Density-matrix bounds for isocyanogen (CNCN) as the C1–N1 bond stretches, (8e, 8o)

The model geometry is linear, with these bond lengths in Å: C1–N1 1.16; C1–N2 1.31; C2–N2 1.19. From there C1–N1 is set to r = 1, 1.16, 1.4, 1.7, 2, 2.3 and 2.9 Å, the pieces moving rigidly. At each point H is the Coulomb Hamiltonian of 8 electrons in the 8 natural orbitals of a ¹A₁ CASSCF/def2-SVP solution, with 9 inner orbitals (7 a₁, 1 b₁, 1 b₂) kept full. This finite model is defined by its integrals in double precision, and its lower bounds say nothing about the continuum.

Orbitals at 1.16 Å (C2v labels; main atomic weights):
1 (a₁): σ(C1–N2); N2 2p 41%, C1 2p 22%, C1 2s 19%
2 (a₁): σ(C1–N1); N1 2p 57%, C1 2p 20%
3 (b₁), 4 (b₂): π(C1–N1); N1 2p 53%, C1 2p 45%
5 (b₁), 6 (b₂): π*(C1–N1); C1 2p 48%, N1 2p 46%
7 (a₁): σ*(C1–N1, C1–N2); C1 2s 55%, N1 2p 19%
8 (a₁): σ*(C1–N1, C1–N2); C1 2p 46%, N2 2s 17%, N2 2p 15%

E(r) is H's lowest singlet eigenvalue, in millihartree (mEh) from −184.409 hartree. The correlation energy will mean its depth below the restricted Hartree–Fock solution of H that is reached from Φ, the closed-shell determinant of these orbitals with most weight in that state. How do the lower bounds hold up along this path, and do MP2 or coupled cluster fall below them?

Energy bounds are rounded outwards (lower ones down, upper ones up), and MP2, CCSD and CCSD(T) energies towards E. The bounds' gaps, and the percentages that follow, come from the printed numbers.

⟨H⟩ is linear in the one- and two-electron density matrices (the moments), so its minimum under conditions that every state obeys is a lower bound, here certified in interval arithmetic. The minimizing moments are called the optimum. With annihilators a, occupations n = a†a and their total N, ⟨B†B⟩ ≥ 0 for any linear combination B of monomials aa (D), a†a† (Q) or a†a (G). For aaa (T1) or a†aa (T2), the three-electron terms cancel in ⟨B†B + BB†⟩ ≥ 0. The moments are spin-invariant, and obey the sum rules ⟨X(N − 8)⟩ = ⟨XS_z⟩ = 0 for X = 1 or a†a.

Full CI gives the trial state Ψ (¹A₁), which is numerically exact, so the gaps below are the lower bounds' own slack.
r | natural occupations | weight of Φ | correlation energy | E ≤
1 Å | 1.99 1.99 1.96 1.96 0.04 0.04 0.02 0.01 | 0.95 | 114 | −51.376
1.16 Å | 1.99 1.98 1.94 1.94 0.06 0.06 0.02 0.01 | 0.93 | 142 | −141.749
1.4 Å | 1.99 1.96 1.88 1.88 0.12 0.12 0.05 0.01 | 0.87 | 193 | −74.55
1.7 Å | 1.99 1.90 1.75 1.75 0.25 0.25 0.11 0.01 | 0.73 | 254 | 56.67
2 Å | 1.99 1.76 1.51 1.51 0.49 0.49 0.24 0.01 | 0.50 | 275 | 142.82
2.3 Å | 1.99 1.52 1.24 1.24 0.75 0.75 0.49 0.01 | 0.26 | 298 | 181.80
2.9 Å | 1.99 1.18 1.05 1.05 0.95 0.95 0.82 0.01 | 0.10 | 341 | 198.237

Lower bounds, with each gap as a share of the correlation energy:
r | DQ | DQG | DQG+T1 | DQG+T1+T2
1 Å | −529 (419%) | −60.30 (7.8%) | −54.71 (2.9%) | −51.816 (0.39%)
1.16 Å | −794 (459%) | −153.36 (8.2%) | −146.75 (3.5%) | −142.620 (0.61%)
1.4 Å | −1049 (505%) | −92.30 (9.2%) | −83.38 (4.6%) | −76.66 (1.1%)
1.7 Å | −1309 (538%) | 30.8 (10%) | 42.36 (5.6%) | 52.11 (1.8%)
2 Å | −1526 (607%) | 112.8 (11%) | 127.94 (5.4%) | 137.40 (2.0%)
2.3 Å | −1710 (635%) | 157.6 (8.1%) | 173.65 (2.7%) | 179.47 (0.78%)
2.9 Å | −1975 (637%) | 190.45 (2.3%) | 197.270 (0.28%) | 198.088 (0.044%)
mean seconds | 0.07 | 0.1 | 0.3 | 1.7

Next is the DQG optimum, uncertified. An eigenvalue is the least value of a condition's mean square over B with coefficients of norm 1 (– if above −10⁻⁵).
r | DQG gap | largest difference from Ψ's occupations | T1 eigenvalue | T2 eigenvalue | gap closed by T1
1 Å | 8.924 | 0.0041 | −0.0035 | −0.0047 | 63%
1.16 Å | 11.611 | 0.0074 | −0.0049 | −0.0064 | 57%
1.4 Å | 17.75 | 0.016 | −0.0075 | −0.0099 | 50%
1.7 Å | 25.87 | 0.012 | −0.021 | −0.029 | 45%
2 Å | 30.02 | 0.022 | −0.051 | −0.059 | 50%
2.3 Å | 24.2 | 0.10 | −0.087 | −0.10 | 66%
2.9 Å | 7.787 | 0.094 | −0.082 | −0.15 | 88%

At 1.16 Å, Ψ has the leading weights |22220000⟩ 0.926, |22111100⟩ 0.018, |22022000⟩ 0.015 (digits are occupations of that point's natural orbitals, in order). The DQG optimum violates T1, for example on orbitals 3 [π(C1–N1)], 5 [π*(C1–N1)] and 7 [σ*(C1–N1, C1–N2)]. Take B₁ = a₇↓a₇↑a₅↑ and B₂ = a₅↑a₃↓a₃↑ (braces are anticommutators).
rounded mean of | Ψ | DQG
{B₁†, B₁} = n₅↑n₇↑n₇↓ + (1−n₅↑)(1−n₇↑)(1−n₇↓) = 1 − n₅↑ − n₇↑ − n₇↓ + n₅↑n₇↑ + n₅↑n₇↓ + n₇↑n₇↓ | 0.9539 | 0.9533
{B₂†, B₂} = n₃↑n₃↓n₅↑ + (1−n₃↑)(1−n₃↓)(1−n₅↑) | 0.0010 | −0.0003
{B₁†, B₂} = [n₅↑ + (1−n₅↑)]a†₇↑a†₇↓a₃↓a₃↑ = a†₇↑a†₇↓a₃↓a₃↑ | −0.0189 | −0.0310
The last column's −0.0003 for B₂ is already impossible, and the cross term makes it worse. For B = B₁ + 18B₂, ⟨B†B + BB†⟩ = 0.9533 − 324×0.0003 − 36×0.0310 = −0.2599, against 0.5975 in Ψ. Alone, this 2×2 block gives E ≥ −153.34, closing 0.2% of the gap.

That optimum also violates T2, for example on orbitals 1 [σ(C1–N2)], 3 [π(C1–N1)] and 7, 8 [σ*(C1–N1, C1–N2)]. Take B₁ = a†₃↓a₇↑a₁↑ and B₂ = a†₃↓a₈↑a₁↑.
rounded mean of | Ψ | DQG
{B₁†, B₁} = n₁↑(1−n₃↓)n₇↑ + (1−n₁↑)n₃↓(1−n₇↑) = n₃↓ − n₁↑n₃↓ + n₁↑n₇↑ − n₃↓n₇↑ | 0.0065 | 0.0062
{B₂†, B₂} = n₁↑(1−n₃↓)n₈↑ + (1−n₁↑)n₃↓(1−n₈↑) | 0.0025 | −0.0002
{B₁†, B₂} = [n₁↑(1−n₃↓) − (1−n₁↑)n₃↓]a†₇↑a₈↑ = (n₁↑ − n₃↓)a†₇↑a₈↑ | −0.0030 | −0.0026
The last column's −0.0002 for B₂ is already impossible, and the cross term makes it worse. For B = B₁ + 2B₂, ⟨B†B + BB†⟩ = 0.0062 − 4×0.0002 − 4×0.0026 = −0.0050, against 0.0045 in Ψ. Alone, this 2×2 block gives E ≥ −153.34, closing 0.2% of the gap.

At 2 Å, where the DQG gap is largest in mEh, Ψ has the leading weights |22220000⟩ 0.499, |22022000⟩ 0.095, |22200200⟩ 0.095. The DQG optimum violates T1, for example on orbitals 2 [σ(C1–N1)], 3 [π(C1–N1)], 5, 6 [π*(C1–N1)] and 7 [σ*(C1–N1)]. Take B₁ = a₇↑a₆↑a₃↓ and B₂ = a₆↑a₅↑a₂↓.
rounded mean of | Ψ | DQG
{B₁†, B₁} = n₃↓n₆↑n₇↑ + (1−n₃↓)(1−n₆↑)(1−n₇↑) = 1 − n₃↓ − n₆↑ − n₇↑ + n₃↓n₆↑ + n₃↓n₇↑ + n₆↑n₇↑ | 0.157 | 0.188
{B₂†, B₂} = n₂↓n₅↑n₆↑ + (1−n₂↓)(1−n₅↑)(1−n₆↑) | 0.080 | 0.012
{B₁†, B₂} = −[n₆↑ + (1−n₆↑)]a†₃↓a†₇↑a₅↑a₂↓ = −a†₃↓a†₇↑a₅↑a₂↓ | −0.085 | −0.070
In the last column the cross term's size exceeds the Cauchy–Schwarz limit √(0.188×0.012) = 0.047. For B = B₁ + 2B₂, ⟨B†B + BB†⟩ = 0.188 + 4×0.012 − 4×0.070 = −0.044, against 0.137 in Ψ. Alone, this 2×2 block gains next to nothing.

That optimum also violates T2, for example on orbitals 5, 6 [π*(C1–N1)] and 7 [σ*(C1–N1)]. Take B₁ = a†₅↓a₇↑a₆↑ and B₂ = a†₇↓a₆↑a₅↑.
rounded mean of | Ψ | DQG
{B₁†, B₁} = (1−n₅↓)n₆↑n₇↑ + n₅↓(1−n₆↑)(1−n₇↑) = n₅↓ − n₅↓n₆↑ − n₅↓n₇↑ + n₆↑n₇↑ | 0.110 | 0.128
{B₂†, B₂} = n₅↑n₆↑(1−n₇↓) + (1−n₅↑)(1−n₆↑)n₇↓ | 0.051 | 0.001
{B₁†, B₂} = [n₆↑ + (1−n₆↑)]a†₇↑a†₇↓a₅↓a₅↑ = a†₇↑a†₇↓a₅↓a₅↑ | 0.020 | 0.045
In the last column the cross term's size exceeds the Cauchy–Schwarz limit √(0.128×0.001) = 0.011. For B = B₁ − 2B₂, ⟨B†B + BB†⟩ = 0.128 + 4×0.001 − 4×0.045 = −0.048, against 0.234 in Ψ. Alone, this 2×2 block gains next to nothing.

At 2.9 Å, Ψ has the leading weights |22111100⟩ 0.106, |22220000⟩ 0.098, |21121010⟩ 0.084. The DQG optimum violates T2, for example on orbitals 2 [σ(C1–N1)], 3 [π(C1–N1)] and 7 [σ*(C1–N1)]. Take B₁ = a†₇↑a₃↑a₂↑ and B₂ = a†₃↓a₇↓a₂↑.
rounded mean of | Ψ | DQG
{B₁†, B₁} = n₂↑n₃↑(1−n₇↑) + (1−n₂↑)(1−n₃↑)n₇↑ = n₇↑ + n₂↑n₃↑ − n₂↑n₇↑ − n₃↑n₇↑ | 0.403 | 0.390
{B₂†, B₂} = n₂↑(1−n₃↓)n₇↓ + (1−n₂↑)n₃↓(1−n₇↓) | 0.051 | −0.003
{B₁†, B₂} = [n₂↑ + (1−n₂↑)]a†₃↑a†₃↓a₇↓a₇↑ = a†₃↑a†₃↓a₇↓a₇↑ | −0.004 | −0.102
The last column's −0.003 for B₂ is already impossible, and the cross term makes it worse. For B = B₁ + 3B₂, ⟨B†B + BB†⟩ = 0.390 − 9×0.003 − 6×0.102 = −0.249, against 0.838 in Ψ. Alone, this 2×2 block, the better of two tried, gives E ≥ 190.50, closing 0.6% of the gap.

MP2, CCSD (iterated from the CISD amplitudes) and CCSD(T) are floating-point values for the same H, on the restricted Hartree–Fock solution that Φ relaxes to. A value below a lower bound is marked with the first rung that shows it. Unmarked values lie above E.
r | HOMO–LUMO gap (hartree) | MP2 | CCSD | CCSD(T)
1 Å | 1.05 | −39.8 | −50.63 | −50.76
1.16 Å | 0.83 | −133.5 | −140.08 | −140.27
1.4 Å | 0.61 | −79.6 < DQG+T1+T2 | −69.9 | −70.4
1.7 Å | 0.44 | 125.7 | 67.6 | 48.6 < DQG+T1+T2
2 Å | 0.34 | 281.1 | 169.5 | 89.6 < DQG
2.3 Å | 0.26 | 348.7 | 235.8 | 211.8
2.9 Å | 0.19 | 379.8 | 273.0 | 271.8
MP2 is below this H's exact energy at 1.4 Å, by at least −76.66 − (−79.6) = 2.94 mEh (1.5% of the correlation energy). CCSD(T) is below this H's exact energy at 1.7 Å and 2 Å, at 2 Å by at least 137.40 − 89.6 = 47.8 mEh (17% of the correlation energy).

One point's lower bound and another's upper bound enclose E(2.9 Å) − E(1.16 Å), which the trial energies put at 339.986.
conditions | at least | at most | width over that
DQG | 190.45 − (−141.749) = 332.199 | 198.237 − (−153.36) = 351.597 | 5.7%
DQG+T1 | 197.270 − (−141.749) = 339.019 | 198.237 − (−146.75) = 344.987 | 1.8%
DQG+T1+T2 | 198.088 − (−141.749) = 339.837 | 198.237 − (−142.620) = 340.857 | 0.30%
DQG proves that 1.16 Å is the lowest of these points in this orbital space, whereas DQ cannot rule out 1 Å, 1.4 Å, 1.7 Å, 2 Å, 2.3 Å or 2.9 Å.